Testing six moments of two boson modes

The a are boson annihilation operators. Does any state have these means?
  (a) ⟨a₁³⟩ = 0, ⟨a₁a₂⟩ = 0, ⟨a₁†a₁⟩ = 0.16, ⟨a₂†a₂⟩ = 1.6, ⟨a₂†a₁²⟩ = 0.16, ⟨a₁†²a₁²⟩ = 0.16
  (b) ⟨a₁³⟩ = 0, ⟨a₁a₂⟩ = 0.04, ⟨a₁†a₁⟩ = 1.64, ⟨a₂†a₂⟩ = 0.08, ⟨a₂†a₁²⟩ = −0.24, ⟨a₁†²a₁²⟩ = 1.44
  (c) ⟨a₁³⟩ = 0.8, ⟨a₁a₂⟩ = 0.1, ⟨a₁†a₁⟩ = 0.7, ⟨a₂†a₂⟩ = 0.4, ⟨a₂†a₁²⟩ = 0.3, ⟨a₁†²a₁²⟩ = 0.4
  (d) ⟨a₁³⟩ = 0, ⟨a₁a₂⟩ = 0, ⟨a₁†a₁⟩ = 0.2, ⟨a₂†a₂⟩ = 1.25, ⟨a₂†a₁²⟩ = 0.3, ⟨a₁†²a₁²⟩ = 0.2

(a) For A = x₁·a₁† + x₂·a₂ + x₃·a₁² with real x, every state has ⟨A†A⟩ = xᵀMx ≥ 0. Here Mᵢⱼ is the real part of ⟨Oᵢ†Oⱼ⟩, for the operators O in A. The given means are real, so the adjoint of each operator has the same mean:
  M₁₁ = 1 + ⟨a₁†a₁⟩; M₁₂ = ⟨a₁a₂⟩; M₁₃ = ⟨a₁³⟩
  M₂₂ = ⟨a₂†a₂⟩; M₂₃ = ⟨a₂†a₁²⟩
  M₃₃ = ⟨a₁†²a₁²⟩
With the given numbers, M = [[1.16, 0, 0], [0, 1.6, 0.16], [0, 0.16, 0.16]]. No principal 2 × 2 minor is negative. Completing squares,
  25xᵀMx = 29x₁² + 4(x₂ + x₃)² + 36x₂².

No square has a negative coefficient, which proves nothing by itself. But the means are those of (1 − 2a₂† − a₁†² + 3a₂†²)|0⟩, of squared norm 25.

(b) With the given numbers, M = [[2.64, 0.04, 0], [0.04, 0.08, −0.24], [0, −0.24, 1.44]]. Completing squares,
  25xᵀMx = (−x₂ + 6x₃)² + (x₁ + x₂)² + 65x₁².

The means pass, and are those of (1 + 2a₁† − a₂† + a₁†a₂† + 3a₁†²)|0⟩, of squared norm 25.

(c) With the given numbers, M = [[1.7, 0.1, 0.8], [0.1, 0.4, 0.3], [0.8, 0.3, 0.4]]. Completing squares,
  10xᵀMx = (1/4)(x₁ + 4x₂ + 3x₃)² + (1/28)(29x₁ + 7x₃)² − (93/7)x₁².

The squared forms are independent, so a negative coefficient makes xᵀMx negative for some x, and no state has these means. For example, A = a₁† + a₂ − 2a₁² demands 1 + 2⟨a₁a₂⟩ + ⟨a₁†a₁⟩ + ⟨a₂†a₂⟩ − 4⟨a₂†a₁²⟩ − 4⟨a₁³⟩ + 4⟨a₁†²a₁²⟩ ≥ 0, but 1 + 2·0.1 + 0.7 + 0.4 − 4·0.3 − 4·0.8 + 4·0.4 = −0.5.

(d) With the given numbers, M = [[1.2, 0, 0], [0, 1.25, 0.3], [0, 0.3, 0.2]]. Completing squares,
  20xᵀMx = 24x₁² + (3x₂ + 2x₃)² + 16x₂².

The means pass, and are those of (1 + 3a₂† + a₁†² − 2a₂†²)|0⟩, of squared norm 20.